Power iteration with two-sided bounds for a lattice exciton on two triangles that share a side

The bonds ⟨ij⟩ are 1–2, 1–3, 2–3, 2–4, 3–4. An electron hops with amplitude −t and a hole with −t′. They have energy U on the same site and V on bonded sites. Enclose the lowest eigenvalue E₀ for
  (a) t = 2 on 2–3 and 1 elsewhere; t′ = 1 on 2–3 and 3 elsewhere; U = −6; V = −2
  (b) t = 2 on 2–3 and 1 elsewhere; t′ = 4 on 2–3 and 3 elsewhere; U = −8; V = −2
  (c) t = 3; t′ = 4; U = −2; V = −2
  (d) t = 1; t′ = 3; U = −6; V = −2

Bounds are rounded outwards (lower ones down, upper ones up). Percentages come from the rounded numbers as printed.

(a) Let ψ depend on the particles' sites, in the order named. No off-diagonal element is positive, so by Perron–Frobenius some ground state is nonnegative and has every symmetry. Up to the site permutations (1 4) and (2 3), the amplitudes (with their weights) are ψ₁ on [1,1] (2), ψ₂ on [1,2] (4), ψ₃ on [1,4] (2), ψ₄ on [2,1] (4), ψ₅ on [2,2] (2), ψ₆ on [2,3] (2). The weight w counts the configurations that share an amplitude. H is symmetric for the squared norm Σ wψ², and ⟨H⟩ = Σ wψ(Hψ)/Σ wψ². On the amplitudes, H acts as
  (Hψ)₁ = −6ψ₁ − 6ψ₂ − 2ψ₄
  (Hψ)₂ = −3ψ₁ − 3ψ₂ − 3ψ₃ − ψ₅ − ψ₆
  (Hψ)₃ = −6ψ₂ − 2ψ₄
  (Hψ)₄ = −ψ₁ − ψ₃ − 4ψ₄ − 3ψ₅ − 3ψ₆
  (Hψ)₅ = −2ψ₂ − 6ψ₄ − 6ψ₅ − 3ψ₆
  (Hψ)₆ = −2ψ₂ − 6ψ₄ − 3ψ₅ − 2ψ₆

For any positive ψ, E₀ lies between the least and the greatest ratio Hψ/ψ (Collatz–Wielandt), taken entry by entry. A well-chosen constant minus H amplifies the ground state. Apply −3 − H repeatedly, removing common factors. Each row gives valid bounds, rounded outwards, with the first entry that sets each, and the best are kept:
ψ | Hψ | least ratio | greatest ratio
(1, 1, 1, 1, 1, 1) | (−14, −11, −8, −12, −17, −13) | −17.0000 (ψ₅) | −8.0000 (ψ₃)
(11, 8, 5, 9, 14, 10) | (−132, −96, −66, −124, −184, −132) | −13.7778 (ψ₄) | −12.0000 (ψ₁)
(99, 72, 51, 97, 142, 102) | (−1220, −910, −626, −1270, −1884, −1356) | −13.2942 (ψ₆) | −12.2745 (ψ₃)
The last ψ has ⟨H⟩ = (−241560 − 262080 − 63852 − 492760 − 535056 − 276624)/(19602 + 20736 + 5202 + 37636 + 40328 + 20808) ≤ −12.9714.

Hence −13.2942 ≤ E₀ ≤ −12.9714, a gap of 4.6% of the trial energy's depth below the best unsymmetrized configuration (at −6). Numerically (uncertified) E₀ ≈ −13.0013, so the lower bound has 91% of the slack.

(b) Now
  (Hψ)₁ = −8ψ₁ − 6ψ₂ − 2ψ₄
  (Hψ)₂ = −3ψ₁ − 6ψ₂ − 3ψ₃ − ψ₅ − ψ₆
  (Hψ)₃ = −6ψ₂ − 2ψ₄
  (Hψ)₄ = −ψ₁ − ψ₃ − 4ψ₄ − 3ψ₅ − 3ψ₆
  (Hψ)₅ = −2ψ₂ − 6ψ₄ − 8ψ₅ − 6ψ₆
  (Hψ)₆ = −2ψ₂ − 6ψ₄ − 6ψ₅ − 2ψ₆

Apply −2 − H repeatedly:
ψ | Hψ | least ratio | greatest ratio
(1, 1, 1, 1, 1, 1) | (−16, −14, −8, −12, −22, −16) | −22.0000 (ψ₅) | −8.0000 (ψ₃)
(7, 6, 3, 5, 10, 7) | (−102, −83, −46, −81, −164, −116) | −16.5715 (ψ₆) | −13.8333 (ψ₂)
(88, 71, 40, 71, 144, 102) | (−1272, −1056, −568, −1150, −2332, −1636) | −16.1972 (ψ₄) | −14.2000 (ψ₃)
The last ψ has ⟨H⟩ = (−223872 − 299904 − 45440 − 326600 − 671616 − 333744)/(15488 + 20164 + 3200 + 20164 + 41472 + 20808) ≤ −15.6738.

Hence −16.1972 ≤ E₀ ≤ −15.6738, a gap of 6.8% of the trial energy's depth below the best unsymmetrized configuration (at −8). Numerically E₀ ≈ −15.7855, so the lower bound has 79% of the slack.

(c) Now
  (Hψ)₁ = −2ψ₁ − 8ψ₂ − 6ψ₄
  (Hψ)₂ = −4ψ₁ − 6ψ₂ − 4ψ₃ − 3ψ₅ − 3ψ₆
  (Hψ)₃ = −8ψ₂ − 6ψ₄
  (Hψ)₄ = −3ψ₁ − 3ψ₃ − 5ψ₄ − 4ψ₅ − 4ψ₆
  (Hψ)₅ = −6ψ₂ − 8ψ₄ − 2ψ₅ − 7ψ₆
  (Hψ)₆ = −6ψ₂ − 8ψ₄ − 7ψ₅ − 2ψ₆

Apply −H repeatedly:
ψ | Hψ | least ratio | greatest ratio
(1, 1, 1, 1, 1, 1) | (−16, −20, −14, −19, −23, −23) | −23.0000 (ψ₅) | −14.0000 (ψ₃)
(16, 20, 14, 19, 23, 23) | (−306, −378, −274, −369, −479, −479) | −20.8261 (ψ₅) | −18.9000 (ψ₂)
(306, 378, 274, 369, 479, 479) | (−5850, −7462, −5238, −7417, −9531, −9531) | −20.1003 (ψ₄) | −19.1167 (ψ₃)
The last ψ has ⟨H⟩ = −46942056/2371368 ≤ −19.7953.

Hence −20.1003 ≤ E₀ ≤ −19.7953, a gap of 1.7% of the trial energy's depth below the best unsymmetrized configuration (at −2). Numerically E₀ ≈ −19.8009, so the lower bound has 98% of the slack.

(d) Now
  (Hψ)₁ = −6ψ₁ − 6ψ₂ − 2ψ₄
  (Hψ)₂ = −3ψ₁ − 5ψ₂ − 3ψ₃ − ψ₅ − ψ₆
  (Hψ)₃ = −6ψ₂ − 2ψ₄
  (Hψ)₄ = −ψ₁ − ψ₃ − 3ψ₄ − 3ψ₅ − 3ψ₆
  (Hψ)₅ = −2ψ₂ − 6ψ₄ − 6ψ₅ − 4ψ₆
  (Hψ)₆ = −2ψ₂ − 6ψ₄ − 4ψ₅ − 2ψ₆

Apply −2 − H repeatedly:
ψ | Hψ | least ratio | greatest ratio
(1, 1, 1, 1, 1, 1) | (−14, −13, −8, −11, −18, −14) | −18.0000 (ψ₅) | −8.0000 (ψ₃)
(12, 11, 6, 9, 16, 12) | (−156, −137, −84, −129, −220, −164) | −14.3334 (ψ₄) | −12.4545 (ψ₂)
(132, 115, 72, 111, 188, 140) | (−1704, −1515, −912, −1521, −2584, −1928) | −13.7715 (ψ₆) | −12.6666 (ψ₃)
The last ψ has ⟨H⟩ = (−449856 − 696900 − 131328 − 675324 − 971584 − 539840)/(34848 + 52900 + 10368 + 49284 + 70688 + 39200) ≤ −13.4667.

Hence −13.7715 ≤ E₀ ≤ −13.4667, a gap of 4.1% of the trial energy's depth below the best unsymmetrized configuration (at −6). Numerically E₀ ≈ −13.4970, so the lower bound has 90% of the slack.